Band bottom of a hexagonal array of quantum dots with space group P3̄1m

A particle in the infinite continuum has H = −∇²/(4π²) + V. The cell is spanned by two unit vectors 120° apart and a perpendicular one of length 1. With centres in fractional coordinates, V = −10 in balls of radius 0.18 centred at (0, 0.35, 0.7), (0, 0.65, 0.3), (0.35, 0, 0.7), (0.35, 0.35, 0.3), (0.65, 0, 0.3) and (0.65, 0.65, 0.7); and V = 0 elsewhere. Bound its least energy E₀.

Bounds are rounded outwards (lower ones down, upper ones up), and each term in a sum's upper bound is rounded up. Percentage widths come from the printed numbers.

The balls fill f = 6×(4π/3)×0.18³/(√3/2) ≈ 0.16925 of the cell. So ⟨V⟩ ≈ −1.6925, its variance is σ² ≈ 14.06, and −10 ≤ E₀ ≤ −1.69. Wave vectors are listed in the reciprocal basis, so exp(2πi G·r) is periodic for integers G = (h, j, l), and |G|² = (4/3)[h² + hj + j² + 0.75l²]. The ground state is periodic, and every wave but the constant has kinetic energy t = |G|² ≥ 1. Temple's bound fails, since 1 − 10 doesn't exceed ⟨V⟩. Capping all those t at 1 lowers H to 1 + V minus the projector on the constant. So E is a lower bound if 1 + V − E is positive, with harmonic mean at least 1. At E = −9.19 that mean is 1/(0.16925/0.19 + 0.83075/10.19) ≈ 1.028.

The Fourier coefficients are V(G) = V f F S, where F = 3(sin x − x cos x)/x³ at x = 2π|G| × radius, and S is the mean of exp(−2πi G·r) over the centres. Let w sum |V(G)|² over a set of equivalent G, so that by Parseval the w total σ². Off the constant, H ≥ t − 10, so by the Schur complement any E below −9 with Σ w/(t − 10 − E) ≤ ⟨V⟩ − E is a lower bound. Try E = −9.11, with F and w calculated from unrounded values:

G | count | t | x | F | S | w | w/(t − 0.89) ≤
(0, 0, 1) | 2 | 1 | 1.13 | 0.878 | −0.309 | 0.42154 | 3.833
(1, 0, 0) | 6 | 4/3 | 1.31 | 0.840 | −0.059 | 0.04149 | 0.094
(1, 0, 1) | 12 | 7/3 | 1.73 | 0.732 | 0.018 | 0.00602 | 0.005
(1, 1, 0) | 6 | 4 | 2.26 | 0.573 | −0.495 | 1.3843 | 0.446
(0, 0, 2) | 2 | 4 | 2.26 | 0.573 | −0.809 | 1.2332 | 0.397
(2, −1, 1) | 6 | 5 | 2.53 | 0.490 | −0.662 | 1.8090 | 0.441
(1, 1, 1) | 6 | 5 | 2.53 | 0.490 | 0.967 | 3.8685 | 0.942
(2, 0, 0) | 6 | 16/3 | 2.61 | 0.465 | 0.127 | 0.06013 | 0.014
(1, 0, 2) | 12 | 16/3 | 2.61 | 0.465 | 0.047 | 0.01663 | 0.004

The remaining 5.22, or 37% of σ², has t ≥ 19/3 and adds at most 0.959. The total, 7.135, is under ⟨V⟩ − E ≥ 7.417, so E₀ ≥ −9.11, which beats −9.19.

In real space, cut out a ball of radius 0.25 around each dot, with a free (Neumann) wall, which can only lower the energy. These don't overlap, and H ≥ 0 between them. At E = −6.01 the radial solution sin(qr)/r has q ≈ 12.55, no node, and u′/u ≈ −15.88 at r = 0.18. The outer solution, with decay rate 15.40 and no slope at the wall, has the lower value −15.89 there. Joined, they make a positive u with Hu ≥ Eu, so E₀ ≥ −6.01, which is better than −9.11.

Now keep all waves below t = Λ, and write [g] for a function's matrix in them. Schur's bound subtracts ([V²] − [V]²)/(Λ − 10 − E) from [V]. Capping the kinetic energy at Λ replaces [V] by [1/(Λ + V − E)]⁻¹ − Λ + E, since a positive g is at least [1/g]⁻¹. Either way, E is a lower bound if t plus that matrix has no eigenvalue below E.

waves | Λ | Ritz (upper) | Schur | capped | width/(⟨V⟩ − E₀) | time
1 | 1 | −1.69 | −10.59 | −9.19 | 194% | 4 ms
21 | 4 | −2.70 | −9.60 | −7.10 | 114% | 9 ms
59 | 19/3 | −4.58 | −8.46 | −6.34 | 46% | 14 ms
145 | 12 | −5.25 | −6.45 | −5.87 | 16% | 38 ms
405 | 25 | −5.50 | −5.73 | −5.68 | 4.7% | 0.3 s
1057 | 44 | −5.555 | −5.628 | −5.618 | 1.6% | 2.8 s

So −5.618 ≤ E₀ ≤ −5.555. The table's percentages take ⟨V⟩ − E₀ as 3.8625. From 145 waves on, the width falls about as Λ^−1.8. The Ritz state has kinetic energy 2.9, and 85% of its weight in the balls, which fill 17%.

Second-order perturbation theory has Σw/t ≈ 0.4215 + 0.0311 + 0.0026 + 0.3461 + 0.3083 + 0.3618 + 0.7737 + 0.0113 + 0.0031, plus at most 0.825. Its energy, in [−4.78, −3.95], is provably too high.

At other strengths:

V scaled by | ⟨V⟩ | capped, one wave | E₀ from 405 waves
−1 | 1.69 | 0.15 | [0.609, 0.643]
0.25 | −0.42 | −1.75 | [−0.635, −0.623]
1 | −1.69 | −9.19 | [−5.68, −5.50]
4 | −6.77 | −39.18 | [−34.51, −33.85]